Weighted cluster bounds for the ionic Hubbard model on the square lattice of staggered dimers at n = 1

Spin-½ electrons move on an infinite two-dimensional lattice with sites A and B in each cell. Each cell's bonds, with the far end's cell offset in brackets, are of three types:
  α (dimers): A–B, with t = 1
  β (between dimers): B–A(1,0), B–A(0,1), with t = 0.7
  γ (between dimers): B–A(1,1), with t = 0.7
Each site has four bonds.

  H = −Σ_bonds t T_ij + Σ_sites [(U/2) q_i² + ε q_i],

with T_ij = Σ_σ (c†_iσ c_jσ + h.c.) and q_i = n_i − 1. Here U = 4; ε = −1 on A; ε = 1 on B. There is n = 1 electron per site, and e is the ground-state energy per site. How well do clusters of 2 to 8 sites, and stars, bound e from below?

Bounds are rounded outwards (lower ones down, upper ones up), and levels are rounded down unless marked “about”. Unless stated otherwise, gaps and percentages come from the printed numbers.

Single bonds. Sharing each site's terms equally among its bonds writes H as a sum of two-site operators h.
  α, 1 per cell (1 = A, 2 = B): h = −T_12 + 0.5(q_1² + q_2²) − 0.25 q_1 + 0.25 q_2. With N = 0 to 4 electrons the lowest levels are 1, 0.5 − 0.25√17 ≥ −0.5308, −1.5986, 0.5 − 0.25√17 ≥ −0.5308 and 1.
  β, 2 per cell (1 = B, 2 = A): h = −0.7 T_12 + 0.5(q_1² + q_2²) + 0.25 q_1 − 0.25 q_2. The levels are 1, 0.5 − 0.05√221 ≥ −0.2434, −1.0287, 0.5 − 0.05√221 ≥ −0.2434 and 1.
  γ, 1 per cell (1 = B, 2 = A): the same h as β.
The minima add, so e ≥ [−1.5986 + 2 × (−1.0287) − 1.0287]/2 ≥ −2.3424.

Stars. Give each site its own terms and half of each of its bonds. Its neighbours then enter through a single orbital 2, with hopping ½√(Σt²).
  A: Σt² = 1² + 3 × 0.7², so h = −√0.6175 T_12 + 2 q_1² − q_1, with lowest levels 3, 1.5 − 0.05√1147 ≥ −0.1934, −0.9472, 0.5 − 0.05√347 ≥ −0.4314 and 1 for N = 0 to 4.
  B: Σt² = 1² + 3 × 0.7², so h = −√0.6175 T_12 + 2 q_1² + q_1, with lowest levels 1, 0.5 − 0.05√347 ≥ −0.4314, −0.9472, 1.5 − 0.05√1147 ≥ −0.1934 and 3 for N = 0 to 4.
So e ≥ [−0.9472 − 0.9472]/2 = −0.9472.

Upper bounds come from trial states. Uncorrelated sites, filled at random so as to minimize just the on-site terms, have energy 0. A Hartree–Fock state (local spins up to 0.35, hardly any net spin) gives e ≤ −0.5990. Separate strips holding 7/8 of the bonds, in matrix-product states of bond dimension 120, give e ≤ −0.6400. A gap is the distance from a lower bound to −0.6400, relative to the energy 0.6400 gained over the uncorrelated sites.

Anderson's clusters. Averaging a ground state over the lattice's symmetries keeps its energy and gives equivalent terms equal means. So if a cluster operator h has the same total coefficient, for each type of term, as one cell of H − μ Σ q_i, then 2e = ⟨h⟩, which is at least the lowest level λ of h over all sectors of particle number and Sᶻ. Each bound has its own best μ, and a cluster's means refer to a mixture of the lowest states of h with the right density. Several clusters (I, II, …) may share h, and then their λ add. In equal sharing, each of them counts once for every symmetric copy that it has per cell. The table gives the lower bound on e when each total is shared equally, and when the shares are optimized. Sites are named by position, so B10 is site B of cell (1,0).
row | sites | shape | bonds | largest sector | equal weights | optimized | gap | seconds
(a) | A00 B00 A01; A00 B00 A11 | path; path | 1α 1β; 1α 1γ | 9 | −1.6745 | −1.6129 | 152% | 0.1
(b) | B00 A01 B01 A11 | 4-ring | 1α 2β 1γ | 36 | −1.1162 | −1.1092 | 73% | <0.1
(c) | A00 B00 A01 A11 | star | 1α 1β 1γ | 36 | −1.2556 | −1.2201 | 91% | 0.1
(d) | A00 B00 A01 B01 A11 | 4-ring, one dangling site | 2α 2β 1γ | 100 | −1.0665 | −0.9921 | 55% | 0.2
(e) | A00 B00 A01 A10 A11 | star | 1α 2β 1γ | 100 | −1.0055 | −0.9916 | 55% | 0.2
(f) | B00 A01 B01 A10 B10 A11 | two 4-rings | 2α 4β 1γ | 400 | −1.0931 | −1.0895 | 70% | 0.2
(g) | A00 B00 A01 B01 A10 A11 | 4-ring, two dangling sites | 2α 3β 1γ | 400 | −1.0060 | −0.9440 | 48% | 0.7
(h) | A00 B00 A01 B01 A10 B10 A11 | two 4-rings, one dangling site | 3α 4β 1γ | 1225 | −0.9762 | −0.9258 | 45% | 1
(i) | B00 A01 B01 A02 B02 A11 B11 A12 | three 4-rings | 3α 5β 2γ | 4900 | −0.9777 | −0.8807 | 38% | 24
(j) | A00 B00 A01 B01 A10 B10 A11 B11 | two 4-rings, two dangling sites | 4α 4β 1γ | 4900 | −0.9744 | −0.8998 | 41% | 8
With equal weights (f), (g) and (i) each lose to some smaller cluster. Optimized, (g) with 6 sites beats every equal-weight row. At equal size, optimized (e) beats (d) and (g) beats (f) despite having fewer bonds.

Number the sites as listed, from 1. Row (a) has bonds α 12, β 23 in I and α 12, γ 23 in II. Its optimized weights, at μ = −0.32, round to
  h on I = −0.67 T_12 − 1.4 T_23 − 0.05 q_1² + 1.38 q_3² + 1.33 q_2² + 0.01 q_1 − 0.46 q_3 + 0.88 q_2.
  h on II = −0.33 T_12 − 0.7 T_23 − 0.02 q_1² + 0.69 q_3² + 0.67 q_2² − 0.23 q_3 + 0.44 q_2.
With 0, 1, 2, … electrons the lowest levels are about 2.23, −0.52, −2.155, −2.154, −2.159, −0.12, 3.09 on I; 1.13, −0.25, −1.064, −1.070, −1.074, −0.05, 1.55 on II. The proved minima give e ≥ [−2.1590 − 1.0742]/2 = −1.6166. A separate certificate, not shown, has less rounded coefficients, and its own minima over all particle numbers give −1.6129.

Row (d) has bonds α 12 34, β 23 45, γ 25. Its optimized weights, at μ = 0.33, round to
  h = −0.28 T_12 − 0.72 T_34 − 0.8 T_23 − 0.6 T_45 − 0.7 T_25 − 0.05 q_1² + 1.26 q_3² + 0.79 q_5² + 1.29 q_2² + 0.71 q_4² − 0.77 q_3 − 0.56 q_5 + 0.47 q_2 + 0.2 q_4.
The levels are about 4.66, 1.86, −0.42, −1.47, −1.962, −1.984, −1.984, −1.83, −1.10, 0.83, 3.34. The proved minimum gives e ≥ −1.9843/2 ≥ −0.9922. A separate certificate with less rounded coefficients gives −0.9921.

Row (g) has bonds α 12 34, β 23 25 46, γ 26. Its optimized weights, at μ = 0.29, round to
  h = −0.62 T_12 − 0.38 T_34 − 0.73 T_23 − 0.37 T_25 − 0.3 T_46 − 0.7 T_26 + 0.43 q_1² + 0.91 q_3² + 0.06 q_5² + 0.6 q_6² + 1.76 q_2² + 0.24 q_4² − 0.24 q_1 − 0.57 q_3 − 0.05 q_5 − 0.43 q_6 + 0.69 q_2 + 0.02 q_4.
The levels are about 4.58, 2.18, 0.28, −0.66, −1.35, −1.76, −1.889, −1.887, −1.886, −1.57, −1.11, 0.41, 3.42. The proved minimum gives e ≥ −1.8886/2 = −0.9443. A separate certificate with less rounded coefficients gives −0.9440.

Row (h) has bonds α 12 34 56, β 23 25 47 67, γ 27. In its certificate, at μ = 0.17, h is the sum over rows of the coefficient times the average of the operators.
operators | equal share | mean at equal shares (uncertified) | optimized coefficient, rounded
T_ij on α bonds, total −1:
  T_12 | 1/3 | 1.12 | −0.59
  T_34, T_56 | 2/3 | 1.15 | −0.41
T_ij on β bonds, total −1.4:
  T_23, T_25 | 1/2 | 0.49 | −1.04
  T_47, T_67 | 1/2 | 0.68 | −0.36
q_i² on A, total 2:
  q_1² | 1/4 | 0.23 | 0.42
  q_3², q_5² | 1/2 | 0.25 | 0.96
  q_7² | 1/4 | 0.36 | 0.62
q_i² on B, total 2:
  q_2² | 1/3 | 0.37 | 1.77
  q_4², q_6² | 2/3 | 0.26 | 0.23
q_i on A, total −1.17:
  q_1 | 1/4 | 0.17 | −0.2
  q_3, q_5 | 1/2 | 0.15 | −0.58
  q_7 | 1/4 | 0.15 | −0.39
q_i on B, total 0.83:
  q_2 | 1/3 | −0.15 | 0.81
  q_4, q_6 | 2/3 | −0.16 | 0.02
The terms that leave no choice add −0.7 T_27.
The levels are about 4.34, 2.24, 0.66, −0.11, −0.81, −1.38, −1.64, −1.851, −1.852, −1.68, −1.46, −1.15, −0.82, 0.59, 3.66. The proved minimum gives e ≥ −1.8522/2 = −0.9261. A separate certificate with less rounded coefficients gives −0.9258. Equal weights let ⟨T_47⟩ exceed ⟨T_23⟩ by 0.19, and the optimum brings both to about 0.70.

Reweighting (h) gains 0.0504, or 15% of its gap at equal weights. By the unrounded bounds of separate runs, reweighting only q_i² gives 31% of that gain, only T_ij gives 12% and only q_i gives under 1%. Reweighting all but q_i² gives 12%, all but T_ij gives 60% and all but q_i gives 56%.

The gap 0.2858 of (h) splits among the terms of H by the difference of their uncertified means:
term | coefficient per site | mean in the bound | in the best trial state | part of the gap
T_ij on α bonds | −0.5 | 1.17791 | 1.37844 | −0.1003
T_ij on β bonds | −0.7 | 0.70026 | 0.31218 | 0.2717
T_ij on γ bonds | −0.35 | 0.85936 | 0.29100 | 0.1989
q_i² on A | 1 | 0.29482 | 0.27214 | −0.0227
q_i² on B | 1 | 0.33308 | 0.27215 | −0.0609
q_i on A | −0.5 | 0.17369 | 0.17478 | −0.0005
q_i on B | 0.5 | −0.17369 | −0.17478 | −0.0005
These approximate parts add up to 0.2857.

Result: −0.8807 ≤ e ≤ −0.6400, a gap of 38%. The lower bound comes from row (i), by a separate certificate that is not shown. The best mean-field energy found, −0.5990, is too high by 0.0410 to 0.2817.